Ranking 4 shapes of H₆⁵⁺

Shape I: Sites 1–6 are fixed at (0,0,0), (0,0,1), (0,1,1), (1,0,1), (1,1,1) and (1,1,2), in units of 1.8.
Shape II: Sites 1–6 are fixed at (0,0,0), (0,1,0), (0,1,1), (0,2,1), (1,2,1) and (2,2,1), in units of 1.8.
Shape III: Sites 1–6 are fixed at (0,0,0), (0,1,0), (0,1,1), (1,1,1), (1,2,1) and (2,2,1), in units of 1.8.
Shape IV: Sites 1–6 are fixed at (0,1,1), (1,0,0), (1,0,1), (1,1,1), (2,1,1) and (3,1,1), in units of 1.8.
Each site holds a proton. An electron in ℝ³ has H = −½Δ − Σ Zᵢ/rᵢ in atomic units, Zᵢ being the 6 charges and rᵢ its distances to them. How do I, II, III and IV rank by the ground energy E, and by E + U with the nuclear repulsion U?

Bounds are rounded outwards (lower ones down, upper ones up). Differences and the percentage come from the printed bounds.

First, each one's point group, its repulsion, and the upper bound from an atomic orbital exp(−Zᵢrᵢ) on the best site:
I (C₂h): U = 6/1.8 + 6/√6.48 + 2/√9.72 + 1/√19.44 is in [6.5586, 6.5587]. Site 2 feels the potential 3/1.8 + 1/2.55 + 1/3.12 ≈ 2.38, and gives E ≤ −2.74.
II (C₁): U = 5/1.8 + 3/√6.48 + 1/√9.72 + 1/3.6 + 2/√16.2 + 2/√19.44 + 1/5.4 is in [5.6905, 5.6906]. Site 3 feels the potential 2/1.8 + 2/2.55 + 1/4.02 ≈ 2.14, and gives E ≤ −2.54.
III (C₁): U = 5/1.8 + 4/√6.48 + 2/√9.72 + 1/√16.2 + 2/√19.44 + 1/5.4 is in [5.8778, 5.8779]. Site 4 feels the potential 2/1.8 + 2/2.55 + 1/3.12 ≈ 2.22, and gives E ≤ −2.61.
IV (C₁): U = 5/1.8 + 3/√6.48 + 2/√9.72 + 2/3.6 + 1/√16.2 + 1/√19.44 + 1/5.4 is in [5.8137, 5.8138]. Site 4 feels the potential 3/1.8 + 1/2.55 + 1/3.6 ≈ 2.34, and gives E ≤ −2.70.

By Lieb's monotonicity theorem, E can't fall if none of the 15 distances shrinks.
E(III) ≤ E(II): going from one to the other stretches R₁₄ from 3.12 to 4.02 and R₄₆ from 2.55 to 3.6.

Write E = −k²/2. Relative to −½Δ + k²/2, each k/rᵢ has the eigenvalue 1/n on the nth shell of Sturmians (hydrogen orbitals with exponent k) about its site. Raising these to 1/(N+1) past shell N can only strengthen the attraction, and dropping them only weaken it, so finite matrices enclose E (Birman–Schwinger). The table has these enclosures, and how many of the 6 pairs they order.
N | I | II | III | IV | by E | by E+U | time
2 | [−3.86, −2.08] | [−3.78, −1.77] | [−3.79, −1.83] | [−3.80, −1.83] | 0 | 0 | 0.1 s
4 | [−3.25, −3.04] | [−2.95, −2.53] | [−3.01, −2.63] | [−3.03, −2.67] | 3 | 3 | 0.1 s
6 | [−3.217, −3.183] | [−2.869, −2.784] | [−2.937, −2.869] | [−2.962, −2.890] | 4 | 5 | 0.5 s
8 | [−3.210, −3.195] | [−2.856, −2.830] | [−2.926, −2.903] | [−2.951, −2.929] | 6 | 6 | 2.6 s

With the best bounds above, the differences in E are IV − I in [0.244, 0.281], III − IV in [0.003, 0.048] and II − III in [0.047, 0.096]. So I < IV < III < II. The widest enclosure is 7.7% of the least difference between I and II, 0.339. Despite a smaller U, IV binds the electron better than III. The differences in E + U are IV − II in [0.002, 0.051], III − IV in [0.067, 0.113] and I − III in [0.373, 0.412]. So II < IV < III < I.